Quantum Max Cut on a graph with 6 vertices and 6 edges, with weights

On 6 qubits, hᵢⱼ = (1 − SWAPᵢⱼ)/2 projects on a singlet. Bound the top eigenvalue λ of Σ w hᵢⱼ over the 6 edges:
w = 3 on 2–3
w = 2 on 4–5, 4–6
w = 1 on 1–2, 2–4, 3–4

Bounds are rounded outwards (lower ones down, upper ones up). Percentages come from the printed bounds, and the share of λ that the matching achieves is rounded down.

Any state's score bounds λ from below. A maximum cut, {1,3,5,6} | {2,4}, misses 2–4, and scores 9/2 as a product state. Singlets on the matching 2–3, 4–5 leave 1/4 on the other edges, and score 5 + 5/4 = 6.25.

From above, a star of d edges has Σh ≤ (d+1)/2, so the positive parts of 2⟨h⟩ − 1 form a fractional matching. Its dual, yᵢ + yⱼ ≥ w with y = 3 on {2} and 2 on {4} (0 elsewhere), gives λ ≤ (10 + 5)/2 = 7.5.

Squares of Hermitian operators are nonnegative, and expand by h² = h and {hᵢⱼ, hᵢₖ} = (hᵢⱼ + hᵢₖ − hⱼₖ)/2.
  (6 − 2h₁₂ − 5h₂₃)² = 36 − 15h₁₂ − 30h₂₃ − 5h₁₃, weight 2
  (3 − 2(h₄₅ + h₄₆))² = 9 − 6(h₄₅ + h₄₆) − 2h₅₆, weight 10
  (3 − 2(h₂₃ + h₂₄ + h₃₄))² = 9 − 6(h₂₃ + h₂₄ + h₃₄), weight 5
The weighted sum is ≥ 0, with constant 2×36 + 10×9 + 5×9 = 207. Dropping non-edges, each coefficient of −h should reach 30w:
  1–2: 2×15 = 30
  2–3: 2×30 + 5×6 = 90
  2–4: 5×6 = 30
  3–4: 5×6 = 30
  4–5, 4–6: 10×6 = 60
So λ ≤ 207/30 = 6.9.

Diagonalization certifies 6.82936 ≤ λ ≤ 6.82937. Measured from the lower end, the stars are 9.8% off and these squares 1.0%. At level k of a hierarchy, a semidefinite program finds the best sum of squares of degree-k polynomials in Paulis or swaps:
  Pauli level 1 (11 moments): λ ≤ 8.6251, 26% off
  swap level 1 (38 moments): λ ≤ 6.82977, 0.0060% off
  Pauli level 2 (38 moments): λ ≤ 6.82944, 0.0012% off
  swap level 2 (47 moments, 0.1 s): λ ≤ 6.82937, <0.001% off

Total spin 3 scores 0. For each lower total spin S, the top eigenvalue, and its bound from swap level 1 with ⟨hS²⟩ = S(S+1)⟨h⟩ imposed:
  S = 2, irrep [5,1], dimension 6 − 1 = 5: x/2 ≈ 3.900, where x⁴ − 18x³ + 101x² − 178x + 84 = 0; bound 3.900
  S = 1, irrep [4,2], dimension 15 − 6 = 9: 6.829; bound 6.830
  S = 0, irrep [3,3], dimension 20 − 15 = 5: x/2 ≈ 6.816, where x³ − 24x² + 161x − 268 = 0; bound 6.816
Only S = 1 has a bound reaching λ.

By the printed squares alone, the matching achieves 6.25/6.9 ≥ 90.5% of λ.